The saturation field of the spin-(½, 3/2, ½) Ising–Heisenberg three-leg ladder with single-ion anisotropy

Each cell n ∈ ℤ has spins aₙ, bₙ and cₙ of lengths ½, 3/2 and ½ (ħ = 1), and

H = H₀ − h Sᶻ_total, with H₀ = Σₙ [aᶻₙaᶻₙ₊₁ + bᶻₙbᶻₙ₊₁ + cᶻₙcᶻₙ₊₁ − aₙ·bₙ − bₙ·cₙ − 0.25 (bᶻₙ)²].

Bracket h_sat, the least h at which the polarized state is a ground state.

Bounds and percentage ranges are rounded outwards (lower ends down, upper ends up), but values after ≈ are rounded to the nearest. Excesses come from the printed numbers.

The polarized state has ⟨H₀⟩ = 2 × 1/4 + 9/4 − 2 × 3/4 − 0.25 × 9/4 = 0.6875 per cell. A magnon (one spin lowered by a step) of momentum k costs an eigenvalue of h + T, where the Hermitian matrix T has

T_aa = 0.5, T_bb = −1.5, T_cc = 0.5, T_ab = −0.5√3, T_ac = 0, T_bc = −0.5√3.

At every k, det(h + T) = (h + 0.5)(h² − h − 2.25). The largest root in h is the same at every k (a flat band). Below it a magnon lowers the energy, so h_sat ≥ h₁ = (1 + √10)/2 ≈ 2.08114.

For each spin let ν = s − Sᶻ and β = S⁺/√(2s). Then, summing the quadratic form over sites, H = const + β†(h + T)β + V, with

V = Σₙ [ν(aₙ)ν(aₙ₊₁) + ν(bₙ)ν(bₙ₊₁) + ν(cₙ)ν(cₙ₊₁) − ν(aₙ)ν(bₙ) − ν(bₙ)ν(cₙ) + (h − 2.25) ν(bₙ)(ν(bₙ) − 1)/3].

Magnons attract through ν(aₙ)ν(bₙ), ν(bₙ)ν(cₙ) and ν(bₙ)(ν(bₙ) − 1), so h₁ might not suffice.

N magnons that change H₀ by E prove h_sat ≥ −E/N. A site named twice is lowered twice. On Bloch sums of the magnon pairs a₁b₁, a₁c₁, b₁b₁ and b₁c₁ with momentum 0, H₀ changes by [[−2, −0.5√3, −1, 0], [−0.5√3, 1, 0, −0.5√3], [−1, 0, −3.5, −1], [0, −0.5√3, −1, −2]], with lowest level at most −4.4290, so h_sat ≥ 2.2145, above h₁. Each row below limits the span from the first magnon to the last, in sites ordered a₁, b₁, c₁, a₂, …, which cramps the larger N.

N | greatest span | states | momentum | mean span | h_sat ≥ | above h₁?
2 | 48 | 145 | 0 | 0.3 | 2.21452 | yes
3 | 24 | 877 | 0 | 0.5 | 2.32629 | yes
4 | 12 | 886 | 0 | 1.2 | 2.27028 | yes
5 | 8 | 543 | 0 | 6.4 | 2.28158 | yes
6 | 6 | 234 | 0 | 6.0 | 2.16666 | yes

The three magnons favour b₁b₁b₁ (59%), a₁b₁b₁ (19%) and b₁b₁c₁ (19%), with the rest spread over other configurations.

From above, H is the sum of the translates of

K = aᶻ₁aᶻ₂ + bᶻ₁bᶻ₂ + cᶻ₁cᶻ₂ − (1/2) (a₁·b₁ + a₂·b₂ + b₁·c₁ + b₂·c₂) − (1/8) [(bᶻ₁)² + (bᶻ₂)²] − h[(1/2) (aᶻ₁ + aᶻ₂ + bᶻ₁ + bᶻ₂ + cᶻ₁ + cᶻ₂)],

whose polarized state lies below all its states with 1, 2, 3 and 4 magnons beyond h ≈ 2.081, 2.215, 2.32630 and 2.270 respectively (no larger number needs more than the highest of these), so h_sat ≤ 2.32630. Adding to K the best terms that cancel between translates leaves this at 2.32630.

So 2.32629 ≤ h_sat ≤ 2.32630, which exceeds h₁ by 11.7 to 11.8%. The lower bound comes from the row with N = 3 and greatest span 24, by a separate certificate that is not printed.

With coupling g on (bᶻₙ)², and 2, 3 and 4 magnons kept within spans of only 32, 16 and 10 sites, which can understate or hide their binding:

g | h₁ | reached at | from 2 to 4 magnons | best upper bound on c₁…a₄
−0.125 | (5 + √177)/8 ≈ 2.2880 | every k | 2.3629 (N = 3) | 2.3630
−0.375 | (3 + √145)/8 ≈ 1.8802 | every k | 2.2940 (N = 3) | 2.2941
−0.5 | (1 + √33)/4 ≈ 1.6861 | every k | 2.2658 (N = 3) | 2.2659
−0.75 | √7/2 ≈ 1.3229 | every k | 2.2341 (N = 4) | 2.2342
−1 | 1 | every k | 2.2215 (N = 4) | 2.2216